The hyperfine ground state of an organic radical with 22 nuclei

A spin 1/2, S₁, has H = Σ A S₁·I (model values, MHz) with 1 × ³¹P (I = 1/2, A = 40), 2 × ¹⁹F (I = 1/2, A = 30), 9 × ²H (I = 1, A = 24), 4 × ¹⁹F (I = 1/2, A = 8), 4 × ¹H (I = 1/2, A = 5) and 2 × ¹H (I = 1/2, A = 1). Bound the lowest energy E₀.

Bounds are rounded outwards (lower ones down, upper ones up), term by term in the sums for δ. Errors come from the printed bounds.

E₀ is at least the sum of the minima of H's parts, and for spins a ≤ b a dot product lies between −a(b+1) and ab. Nucleus by nucleus, E₀ ≥ −40×(1/2)×(1/2 + 1) − 2×30×(1/2)×(1/2 + 1) − 9×24×(1/2)×(1 + 1) − 4×8×(1/2)×(1/2 + 1) − 4×5×(1/2)×(1/2 + 1) − 2×1×(1/2)×(1/2 + 1) = −331.5.

Call the groups' total spins S₂ to S₇. A star of bonds has no sign problem, so by Perron–Frobenius the ground state has each at its largest size, K = 1/2 for S₂, 2×1/2 = 1 for S₃, 9×1 = 9 for S₄, 4×1/2 = 2 for S₅, 4×1/2 = 2 for S₆ and 2×1/2 = 1 for S₇. Lieb–Mattis gives its total spin, S = |1/2 + 1 + 9 + 2 + 2 + 1 − 1/2| = 15. The collinear state gives E₀ ≤ −(1/2)×(40×1/2 + 30×1 + 24×9 + 8×2 + 5×2 + 1×1) = −146.5, and group by group E₀ ≥ −40×(1/2)×(1/2 + 1) − 30×(1/2)×(1 + 1) − 24×(1/2)×(9 + 1) − 8×(1/2)×(2 + 1) − 5×(1/2)×(2 + 1) − 1×(1/2)×(1 + 1) = −200.5.

Slice the couplings into nested layers, each with one coupling to a sum of spins S(…):
  10 S₁·S₂ ≥ −10×(1/2)×(1/2 + 1) = −7.5
  6 S₁·S(2,3) ≥ −6×(1/2)×(3/2 + 1) = −7.5
  16 S₁·S(2,3,4) ≥ −16×(1/2)×(21/2 + 1) = −92
  3 S₁·S(2,3,4,5) ≥ −3×(1/2)×(25/2 + 1) = −20.25
  4 S₁·S(2…6) ≥ −4×(1/2)×(29/2 + 1) = −31
  S₁·S(2…7) ≥ −1×(1/2)×(31/2 + 1) = −8.25
So E₀ ≥ −166.5.

For spin 1/2 and A > 0 the ground state has every group up and the central spin down, mixed with single flip-flops. Its energy is −ΣAK/2 − δ, where the secular equation reads δ = Σ A²K/(2ΣAK + 2δ − A). Here 2ΣAK = 586 and A²K = 40²×1/2 = 800, 30²×1 = 900, 24²×9 = 5184, 8²×2 = 128, 5²×2 = 50, 1²×1 = 1. The right side falls with δ, so upper and lower bounds alternate, starting from half the largest A:
  δ ≤ 20 gives δ ≥ 800/586 + 900/596 + 5184/602 + 128/618 + 50/621 + 1/625 ≥ 1.36 + 1.51 + 8.61 + 0.2 + 0.08 + 0.001 = 11.761
  δ ≥ 11.761 gives δ ≤ 800/569.522 + 900/579.522 + 5184/585.522 + 128/601.522 + 50/604.522 + 1/608.522 ≤ 1.41 + 1.56 + 8.86 + 0.22 + 0.09 + 0.002 = 12.142
  δ ≤ 12.142 gives δ ≥ 800/570.284 + 900/580.284 + 5184/586.284 + 128/602.284 + 50/605.284 + 1/609.284 ≥ 1.402 + 1.55 + 8.842 + 0.212 + 0.082 + 0.001 = 12.089
  δ ≥ 12.089 gives δ ≤ 800/570.178 + 900/580.178 + 5184/586.178 + 128/602.178 + 50/605.178 + 1/609.178 ≤ 1.404 + 1.552 + 8.844 + 0.213 + 0.083 + 0.002 = 12.098
So E₀ ≥ −(586/4 + 12.098) = −158.598, and E₀ ≤ −158.589.

From above, couple spins of sizes a and b to c (a ⊗ b → c), step by step. In a coupled state Sᵢ acts as gᵢS(X) (projection theorem), with g = 1 at first. Joining X to Y adds the energy G times the product S(X)·S(Y), where G = Σ A gᵢgⱼ over the bonds between them:
  Align S(2,3,4) to 21/2: g = 1/21 for spin 1/2, 2/21 for spin 1 and 6/7 for spin 9.
  Align S(5,6,7) to 5: g = 1/5 for spin 1 and 2/5 for spin 2.
  S₁ with S(2,3,4), 1/2 ⊗ 21/2 → 10: product (110 − 0.75 − 120.75)/2 = −5.75, G = 40×(1/21) + 30×(2/21) + 24×(6/7) = 76/3, energy −437/3; g scales by (0.75 − 5.75)/110 = −1/22 and 23/22.
  S(1,2,3,4) with S(5,6,7), 10 ⊗ 5 → 15: product (240 − 110 − 30)/2 = 50, G = 8×(−1/22)×(2/5) + 5×(−1/22)×(2/5) + 1×(−1/22)×(1/5) = −27/110, energy −135/11.
So E₀ ≤ −437/3 − 135/11 = −5212/33, with S = 15.

Diagonalizing 7 states certifies −158.5947 ≤ E₀ ≤ −158.5946 MHz. Measured from the upper end, and relative to the 12.0946 that it gains below the collinear state, the errors are 1430% for nuclei, 346% for groups, 65% for layers, 0.028% for δ's lower bound on E₀ and 5.4% for the coupled state. At total Sᶻ = 15, ⟨Sᶻ⟩ ≈ −0.460 for S₁, 0.495 for S₂, 0.995 for S₃, 8.971 for S₄, 1.999 for S₅, 2.000 for S₆ and 1.000 for S₇.